Bottom of the lowest band, from local energies, in a hexagonal lattice with space group P31c

A particle in the infinite continuum has H = −∇² + V, where

V = 0.2 C₁ − 0.05 C₂
C₁ = [sin x − sin y − sin(x − y)] sin z
C₂ = sin(2x − y + 2z) − sin(x − 2y − 2z) − sin(x + y − 2z)

The coordinates are the phases bᵢ·r of the cell's reciprocal basis, so ∇² = ∂x² + ∂x∂y + ∂y² + 0.5∂z², with energies in units of ħ²b₁²/2m. Reciprocal vectors G = (h, j, l) have integer entries, and |G|² = h² + hj + j² + 0.5l². Bound the least energy E₀, which is measured from V's mean.

Bounds and percentage ranges are rounded outwards (lower limits down, upper ones up). Percentages come from the printed numbers.

Term by term V ≥ −(0.2×3 + 0.05×3) = −0.75, and subdividing the cell proves V ≥ v = −0.587. To improve on E₀ ≥ −0.587, write H = (∇ + ∇S)†·(∇ + ∇S) + ε, with S real and periodic. Here ε = V + ∇²S − |∇S|² is the local energy of exp(−S). The first term is nonnegative and annihilates exp(−S), so min ε ≤ E₀ ≤ max ε (Barta).

Build S from C₁ and C₂. Each symmetrized wave C below has −∇²C = tC, so its coefficient in ∇Cᵢ·∇Cⱼ is that in CᵢCⱼ times (tᵢ + tⱼ − t)/2.

wave | t | size at most
C₁ | 1.5 | 3
C₂ | 5 | 3
C₃ = cos x + cos y + cos(x − y) | 1 | 3
C₄ = [sin x − sin y − sin(x − y)] cos z | 1.5 | 3
C₅ = cos 2z | 2 | 1
C₆ = cos(2x − y) + cos(x − 2y) + cos(x + y) | 3 | 3
C₇ = [cos x + cos y + cos(x − y)] cos 2z | 3 | 3
C₈ = cos 2x + cos 2y + cos(2x − 2y) | 4 | 3
C₉ = [sin 2x − sin 2y − sin(2x − 2y)] cos z | 4.5 | 3
C₁₀ = cos(2x − y + 2z) + cos(x − 2y − 2z) + cos(x + y − 2z) | 5 | 3
C₁₁ = cos(2x − y − 2z) + cos(x − 2y + 2z) + cos(x + y + 2z) | 5 | 3
C₁₂ = [sin x − sin y − sin(x − y)] cos 3z | 5.5 | 3
C₁₃ = [cos 2x + cos 2y + cos(2x − 2y)] cos 2z | 6 | 3
C₁₄ = sin(3x − 2y + z) − sin(3x − y + z) + sin(2x − 3y − z) − sin(2x + y − z) − sin(x − 3y − z) + sin(x + 2y − z) | 7.5 | 6
C₁₅ = [sin 2x − sin 2y − sin(2x − 2y)] cos 3z | 8.5 | 3
C₁₆ = cos 3x + cos 3y + cos(3x − 3y) | 9 | 3
C₁₇ = cos(2x − y − 4z) + cos(x − 2y + 4z) + cos(x + y + 4z) | 11 | 3
C₁₈ = sin(3x − 2y + 3z) − sin(3x − y + 3z) + sin(2x − 3y − 3z) − sin(2x + y − 3z) − sin(x − 3y − 3z) + sin(x + 2y − 3z) | 11.5 | 6
C₁₉ = cos(4x − 2y + 4z) + cos(2x − 4y − 4z) + cos(2x + 2y − 4z) | 20 | 3

C₁² = 3/4 − (1/2) C₃ − (3/4) C₅ + (1/2) C₆ + (1/2) C₇ − (1/4) C₈ − (1/4) C₁₀ − (1/4) C₁₁ + (1/4) C₁₃, so |∇C₁|² = 9/8 − (1/2) C₃ − (3/8) C₅ + (1/8) C₈ + (1/4) C₁₀ + (1/4) C₁₁ − (3/8) C₁₃
C₁C₂ = (1/2) C₄ − (1/2) C₉ − (1/2) C₁₂ − (1/4) C₁₄ + (1/2) C₁₅ + (1/4) C₁₈, so ∇C₁·∇C₂ = (5/4) C₄ − (1/2) C₉ − (1/4) C₁₂ + (1/8) C₁₄ − (1/2) C₁₅ − (5/8) C₁₈
C₂² = 3/2 + C₁₆ − C₁₇ − (1/2) C₁₉, so |∇C₂|² = 15/2 + (1/2) C₁₆ + (1/2) C₁₇ + (5/2) C₁₉

For S = s₁C₁ + s₂C₂, ε has mean −1.125 s₁² − 7.5 s₂², and its terms include C₁ times 0.2 − 1.5 s₁ and C₂ times −0.05 − 5 s₂.

The coefficients 2/15 and −0.01 would make ∇²S cancel V. Tuned for a term-by-term estimate, S = 0.13 C₁ − 0.01 C₂ gives
ε = −0.0197625 + 0.005 C₁ + 0.00845 C₃ + 0.00325 C₄ + 0.0063375 C₅ − 0.0021125 C₈ − 0.0013 C₉ − 0.004225 C₁₀ − 0.004225 C₁₁ − 0.00065 C₁₂ + 0.0063375 C₁₃ + 0.000325 C₁₄ − 0.0013 C₁₅ − 0.00005 C₁₆ − 0.00005 C₁₇ − 0.001625 C₁₈ − 0.00025 C₁₉.
The waves add up to at most 0.12964 in size, so E₀ ≥ −0.1495.

Tuned for the true minimum, S = 0.12 C₁ − 0.01 C₂ gives
ε = −0.01695 + 0.02 C₁ + 0.0072 C₃ + 0.003 C₄ + 0.0054 C₅ − 0.0018 C₈ − 0.0012 C₉ − 0.0036 C₁₀ − 0.0036 C₁₁ − 0.0006 C₁₂ + 0.0054 C₁₃ + 0.0003 C₁₄ − 0.0012 C₁₅ − 0.00005 C₁₆ − 0.00005 C₁₇ − 0.0015 C₁₈ − 0.00025 C₁₉.
Subdivision proves −0.0758 ≤ ε ≤ 0.052 everywhere.

Since min ε is concave in S, it can be maximized numerically, and then proved by subdivision. The listed waves join S in order of their terms' sizes in the last ε above. The shortfall is measured from the upper end of −0.02104 ≤ E₀ ≤ −0.02103, which Ritz's method and a Schur complement give in 408 fully symmetric functions (the ground state is positive, so it has that symmetry).

waves in S | rounded coefficients of C₁, C₂ | E₀ ≥ | relative shortfall | time
C₁ and C₂ | 0.12, −0.010 | −0.0742 | 253% | 47 ms
+ C₃, C₁₃ | 0.13, −0.010 | −0.0521 | 148% | 0.1 s
+ C₄, C₁₀, C₁₁ | 0.13, −0.010 | −0.0348 | 65% | 0.2 s
+ C₅, C₈, C₉, C₁₅, C₁₈ | 0.13, −0.010 | −0.0252 | 20% | 1.3 s
+ C₆, C₇, C₁₂, C₁₄, C₁₆, C₁₇, C₁₉ | 0.13, −0.010 | −0.0241 | 15% | 0.8 s
+ 19 more from the previous row's ε | 0.13, −0.010 | −0.0234 | 11% | 1.2 s

Add one wave to C₁ and C₂ and optimize again, for six of the 17 others. C₃ with a rounded coefficient of 0.017 gives E₀ ≥ −0.0533 (removing 39% of the shortfall), C₄ with 0.0073 gives −0.0680 (12%), C₁₀ with −0.0017 gives −0.0618 (23%), C₁₁ with −0.0019 gives −0.0607 (25%), C₁₃ with 0.0029 gives −0.0537 (39%) and C₁₈ with −0.00019 gives −0.0677 (12%).

Second-order perturbation theory gives −0.2²×(3/4)/1.5 − 0.05²×(3/2)/5 ≈ −0.02075, which is provably too high, by 1.3% to 1.4% of |E₀|.